The shared proton in the enol of 2-ethynylmalonaldehyde

In the enol of 2-ethynylmalonaldehyde (SMILES C#C/C(C=O)=C/O), let x be the part of the nuclei's displacement that changes sign when the proton moves from one O to the other, and y the accompanying part that does not, in mass-weighted units of 0.361 and 0.482 √u Å. In cm⁻¹, on the whole plane,

H = −130 ∂²/∂x² − 72.4 ∂²/∂y² + V(x) + 2030(y − x²)², V = −1930.5x² + 1044.1x⁴.

The surface was fitted to MP2/def2-TZVP energies near the valley, for |x| ≤ 1 (rms error 40 cm⁻¹); the rounded numbers define H. With other modes frozen and an approximate barrier, its splittings can be far from the molecule's. Bound the lowest levels that are even and odd in x, E₀ and E₁, and δ = E₁ − E₀. All claims are about this model, not about experiment.

Bounds, including intermediate ones, derived ones and any figure marked "at least", are rounded outwards (lower ones down, upper ones up). Percentages and values of δ come from the printed numbers.

The valley y = x² has minima of −892.4 at x = ±0.961. At each x, the motion in y is an oscillator with ground energy √(72.4·2030) ≥ 383.369. Replacing it by that number lowers H (Brattsev and Epstein's form of the Born–Oppenheimer bound). The remaining −130 d²/dx² + V has certified levels above −344.953 and −189.871, so E₀ and E₁ are at least 38.416 and 193.498.

The same oscillator state, f(x)exp(−a(y − x²)²/2) with a = √(2030/72.4), gives Born and Huang's upper bounds. Its dependence on x adds 2·130·ax² ≤ 1376.8x² to V, and the levels are at most 547.249 and 1104.522. Holding the Gaussian at y = 0.3 instead turns V into 182.7 − 3148.5x² + 3074.1x⁴, and gives 364.325 and 739.760.

For a convergent lower bound, set aside 0.2 of the spring as a fixed oscillator:

2030(y − x²)² = 406(y − 0.3)² + 1624S² − (406/0.8)(x² − 0.3)², S = y − 0.3 − (x² − 0.3)/0.8.

V plus the negative term is about −16873.45 + 4383.92x² + 536.6(x² − 5.6)². So H is two oscillators, with quanta 1509.8 and 342.90, plus squares. Bazley and Fox's S² ≥ SPS, with P the projector on products of N states in x, of one parity, and L in y, and the like for the other square, leaves a finite matrix. The upper ends are Ritz values in (N + 1) × (L + 1) states. Past 8 × 6, each row is the tightest on E₀ of three sizes tried.

N × L | E₀ | E₁ | δ | time
3 × 2 | [−6299, 299] | [−4763, 533] | [−5062, 6832] | 20 ms
4 × 3 | [−2947, 286] | [−1486, 505] | [−1772, 3452] | 30 ms
6 × 4 | [265, 279] | [475, 498] | [196, 233] | 30 ms
8 × 6 | [274.7, 276.2] | [493.4, 495.2] | [217.2, 220.5] | 40 ms
8 × 11 | [275.811, 275.829] | [494.822, 494.844] | [218.993, 219.033] | 60 ms
11 × 15 | [275.82538, 275.82558] | [494.84081, 494.84100] | [219.01523, 219.01562] | 200 ms

This passes the adiabatic lower bound at 6 × 4. Relative to the zero-point energy 1170, that bound is off by 20%, Born and Huang's by 23% and the fixed Gaussian's by 7.6%. For this model of the enol of 2-ethynylmalonaldehyde, the best bounds above give 219.01523 ≤ δ ≤ 219.01562. Differences of one-sided bounds are not bounds: the valley alone gives δ ≈ 155.082 (too low), Born and Huang's state gives δ ≈ 557.273 (too high) and the fixed Gaussian gives δ ≈ 375.435 (too high). E₀ lies below the saddle's energy plus the zero-point energy in y, by at least 100.

Gaps and ratios use the printed bounds unless stated. Intermediate decimals and uncertified values are each rounded from full precision.